¹⁹F in the d5/2–s1/2–d3/2 shell model with a Gaussian force, spin 1/2

¹⁹F is modelled as one proton and two neutrons outside an inert ¹⁶O core, in the finite basis of the orbits 0d5/2, 1s1/2 and 0d3/2 at ε = 0, 0.9 and 5.1 MeV. They interact only through the force v exp(−r₁₂²/b²), for oscillator orbitals of length b, with v = −36, −24, 0 and 0 MeV in triplet-even, singlet-even, triplet-odd and singlet-odd states. Bound E, the lowest of the 19 levels with spin I = 1/2.

Bounds are rounded outwards (lower ones down, upper ones up). Gaps come from the printed numbers, and each set of other percentages is rounded to sum to 100%, counting any unlisted rest.

Diagonal elements of the interaction V, in MeV:
d5/2–d5/2, J = 0…5: −1.98, −1.74, −0.71, −1.44, −0.38, −2.82
d5/2–s1/2, J = 2, 3: −1.11, −2.78 (T = 0) and −1.11, 0 (T = 1)
d5/2–d3/2, J = 1…4: −3.80, −2.22, −1.25, −2.82 (T = 0) and 0, −0.36, 0, −1.51 (T = 1)
s1/2–s1/2, J = 0, 1: −1.95, −2.93
s1/2–d3/2, J = 1, 2: −2.78, −1.67 (T = 0) and 0, −0.74 (T = 1)
d3/2–d3/2, J = 0…3: −1.32, −1.64, −0.42, −2.36
Between J = 0 pairs in d5/2, s1/2, d3/2, V ≈ [−1.98, −0.64, −1.62; −0.64, −1.95, −0.52; −1.62, −0.52, −1.32].

Average over all determinants of protons (d5/2)¹, neutrons (d5/2)². Pair counts times means of the unrounded V, isospin 0 then 1, are (7/6)·(−2.207) + (11/6)·(−0.595) for d5/2–d5/2. With Σε = 0, this centroid, taken without regard to spin, is −3.67.

H is the sum over 3 pairs of V + (ε₁ + ε₂)/2, whose lowest eigenvalues, with their (J, T), are at least −4.067 (1, 0), −3.281 (3, 0), −2.823 (5, 0) and −2.748 (0, 1). So E ≥ 3·(−4.067) ≥ −12.21.

Minimizing ⟨H⟩ over two-body density matrices that obey necessary conditions gives a lower bound. Coupled to good angular momentum, the matrix has 63 entries, with ⟨I²⟩ = 3/4 and ⟨T²⟩ ≥ 3/4. D, Q and G require ⟨O†O⟩ ≥ 0 for O = aa, a†a† and a†a, and T1 and T2 require ⟨O†O + OO†⟩ ≥ 0 for a†a†a† and a†a†a, in blocks labelled by the rank and isospin of O. Where a row's optimum clearly violates a block not yet imposed, one is named.
conditions | blocks, largest size | E ≥ | gap | violated eigenvalue | time
D | 10, 5 | −9.40 | 35% | G(2, 0): −0.092 | 20 ms
DQ | 20, 5 | −9.40 | 35% | G(2, 0): −0.092 | 40 ms
DG | 22, 8 | −8.58 | 16% | T2(1/2, 1/2): −0.015 | 60 ms
DQG | 32, 8 | −8.58 | 16% | T2(1/2, 1/2): −0.015 | 70 ms
+T1 | 45, 22 | −8.58 | 16% | T2(1/2, 1/2): −0.015 | 0.2 s
+T2 | 60, 66 | −8.48 | 14% | – | 1 s
From above, diagonalization (128 states, 20 ms) gives −7.90. So −8.48 ≤ E ≤ −7.90 MeV, with the lower bound from the +T2 row, whose own certificate isn't printed. Gaps to that upper bound are shares of 4.23 MeV, the trial state's gain below the centroid.

In the trial state, the DQG certificate's squares make up its gap of 0.68 MeV (G 77%, D 23%). Of its 12 G blocks, these matter most. Listed, from unrounded values, are the lowest eigenvalue at the DQ optimum, the MeV lost if the block is dropped, its squares' value in the trial state, and the main transitions in its leading square.
block | eigenvalue | loss | value | transitions
(1, 0) | −0.02 | 0.37 | 0.01 | 44% d5/2→d5/2, 41% d3/2→d3/2, 14% d3/2→d5/2
(2, 0) | −0.09 | 0.084 | 0.39 | 54% d3/2→s1/2, 23% s1/2→d5/2, 17% d5/2→s1/2
(3, 0) | −0.04 | 0.0087 | 0.11 | 63% d3/2→d5/2, 18% d5/2→d5/2, 14% d3/2→d3/2

The orbits' occupations (uncertified), and the number of pairs in the fullest J = 0 isotriplet:
optimum | d5/2 | s1/2 | d3/2 | pairs
DQ | 2.13 | 0.62 | 0.25 | 1.50
DQG | 2.13 | 0.66 | 0.21 | 1.05
+T1 | 2.13 | 0.66 | 0.21 | 1.05
+T2 | 2.10 | 0.67 | 0.23 | 0.90
diagonalization | 1.68 | 1.13 | 0.18 | 0.61

With ⟨H⟩ ≤ −7.9 added, the last rung proves that the lowest state has, on average, 1.14 to 2.77 nucleons in d5/2, 0.09 to 1.66 in s1/2 and 0.02 to 0.60 in d3/2. So d5/2 holds at least 0.23 fewer than the 3 of simple filling.